The second gap of the optical superlattice 10 cos 2x − 6 cos 4x + 10 cos 8x

An atom on the infinite line has H = −d²/dx² + V with V = 10 cos 2x − 6 cos 4x + 10 cos 8x, of period π, in recoil units. Bound the gap between bands 2 and 3.

Bounds are rounded outwards (lower ones down, upper ones up). Percentages, and bounds on the gap for this V, come from the printed numbers.

V is even, so by Floquet theory gap n lies between the levels aₙ and bₙ that grow out of cos nx and sin nx. Here they are a₂ and b₂, of period π. Subdividing the period proves V ≥ v = −18.2, against −26 from the amplitudes alone.

a₂ is the second level among 1, cos 2x, cos 4x, …, where
V × 1 = 10 cos 2x − 6 cos 4x + 10 cos 8x
V cos 2x = 5 − 3 cos 2x + 5 cos 4x + 2 cos 6x + 5 cos 10x
V cos 4x = −3 + 5 cos 2x + 5 cos 4x + 5 cos 6x − 3 cos 8x + 5 cos 12x
V cos 6x = 2 cos 2x + 5 cos 4x + 5 cos 8x − 3 cos 10x + 5 cos 14x
V cos 8x = 5 − 3 cos 4x + 5 cos 6x + 5 cos 10x − 3 cos 12x + 5 cos 16x
Twice the mean of f(H − E)g, for f and g up to cos 8x, is the matrix

  [−2E, 10, −6, 0, 10]
  [10, 1 − E, 5, 2, 0]
  [−6, 5, 21 − E, 5, −3]
  [0, 2, 5, 36 − E, 5]
  [10, 0, −3, 5, 64 − E]

At E = 7.09 its pivots in Gaussian elimination (exact in sign) are −14.2, 0.962, 15.8, 24.0 and −0.157. As two are negative, min–max gives a₂ < 7.09. On the omitted waves H − E ≥ q² + v − E, where q ≥ 10 is the wave number. So the Schur complement is at least the matrix minus Σ uuᵀ/(q² + v − E), with u each wave's column of couplings. For the lower bound take E = 6.94:

omitted | u | denominator
cos 10x | (0, 5, 0, −3, 5) | 100 − 18.2 − 6.94 = 74.86
cos 12x | (0, 0, 5, 0, −3) | 144 − 18.2 − 6.94 = 118.86
cos 14x | (0, 0, 0, 5, 0) | 196 − 18.2 − 6.94 = 170.86
cos 16x | (0, 0, 0, 0, 5) | 256 − 18.2 − 6.94 = 230.86

The entries that change are
(2, 2): −5.94 − 25/74.86 ≈ −6.273957
(2, 4): 2 + 15/74.86 ≈ 2.200374
(2, 5): 0 − 25/74.86 ≈ −0.333957
(3, 3): 14.06 − 25/118.86 ≈ 13.849669
(3, 5): −3 + 15/118.86 ≈ −2.873801
(4, 4): 29.06 − 9/74.86 − 25/170.86 ≈ 28.793457
(4, 5): 5 + 15/74.86 ≈ 5.200374
(5, 5): 57.06 − 25/74.86 − 9/118.86 − 25/230.86 ≈ 56.542033

The pivots become −13.9, 0.931, 16.0, 22.9 and 0.579. As only one is negative, a₂ ≥ 6.94.

b₂ is the lowest level among sin 2x, sin 4x, sin 6x, …, where
V sin 2x = 3 sin 2x + 5 sin 4x − 8 sin 6x + 5 sin 10x
V sin 4x = 5 sin 2x − 5 sin 4x + 5 sin 6x − 3 sin 8x + 5 sin 12x
V sin 6x = −8 sin 2x + 5 sin 4x + 5 sin 8x − 3 sin 10x + 5 sin 14x
V sin 8x = −3 sin 4x + 5 sin 6x + 5 sin 10x − 3 sin 12x + 5 sin 16x
V sin 10x = 5 sin 2x − 3 sin 6x + 5 sin 8x + 5 sin 12x − 3 sin 14x + 5 sin 18x
Up to sin 10x the matrix is

  [7 − E, 5, −8, 0, 5]
  [5, 11 − E, 5, −3, 0]
  [−8, 5, 36 − E, 5, −3]
  [0, −3, 5, 64 − E, 5]
  [5, 0, −3, 5, 100 − E]

At E = 0.85 its pivots are 6.15, 6.08, 2.99, 23.6 and −7.00. As one is negative, b₂ < 0.85. For the lower bound take E = 0.77:

omitted | u | denominator
sin 12x | (0, 5, 0, −3, 5) | 144 − 18.2 − 0.77 = 125.03
sin 14x | (0, 0, 5, 0, −3) | 196 − 18.2 − 0.77 = 177.03
sin 16x | (0, 0, 0, 5, 0) | 256 − 18.2 − 0.77 = 237.03
sin 18x | (0, 0, 0, 0, 5) | 324 − 18.2 − 0.77 = 305.03

The entries that change are
(2, 2): 10.23 − 25/125.03 ≈ 10.03005
(2, 4): −3 + 15/125.03 ≈ −2.88003
(2, 5): 0 − 25/125.03 ≈ −0.19995
(3, 3): 35.23 − 25/177.03 ≈ 35.08878
(3, 5): −3 + 15/177.03 ≈ −2.91527
(4, 4): 63.23 − 9/125.03 − 25/237.03 ≈ 63.05255
(4, 5): 5 + 15/125.03 ≈ 5.11997
(5, 5): 99.23 − 25/125.03 − 9/177.03 − 25/305.03 ≈ 98.89725

The pivots become 6.23, 6.02, 3.14, 26.8 and 3.47. As none is negative, b₂ ≥ 0.77.

So 6.09 ≤ a₂ − b₂ ≤ 6.32. With other numbers of waves in each sector:

waves | b₂ | a₂ | uncertainty/gap | time
2 | [−1.4, 3.7] | [−2.3, 7.6] | 242% | 2 ms
3 | [0.68, 1.07] | [6.60, 7.56] | 22% | 2 ms
4 | [0.76, 0.94] | [6.71, 7.50] | 16% | 2 ms
5 | [0.773, 0.845] | [6.94, 7.09] | 3.6% | 2 ms
6 | [0.779, 0.793] | [6.9716, 6.9730] | 0.25% | 3 ms
7 | [0.78052, 0.78103] | [6.97174, 6.97260] | 0.022% | 3 ms
8 | [0.780562, 0.780642] | [6.97174, 6.97260] | 0.015% | 3 ms
9 | [0.780564, 0.780592] | [6.971807, 6.971903] | 0.0020% | 2 ms
10 | [0.7805652, 0.7805690] | [6.97181247, 6.97181271] | 6.5×10⁻⁵% | 4 ms

The gap therefore lies in [6.19124347, 6.19124751].

Perturbatively, a₂ − b₂ is about twice the amplitude for scattering from wave number −2 to 2. Keeping only forward steps:
−2 → 0 → 2: 5×5/4 ≈ 6.25
−2 → 2: −3
Twice their sum is about 6.50, which is 1.05 times the true value.

Changing one amplitude:

amplitude of cos 8x | a₂ − b₂
−10 | [0.824, 0.825]
0 | [3.34, 3.35]
5 | [4.79, 4.80]
10 | [6.19, 6.20]
20 | [8.53, 8.54]
30 | [10.2, 10.3]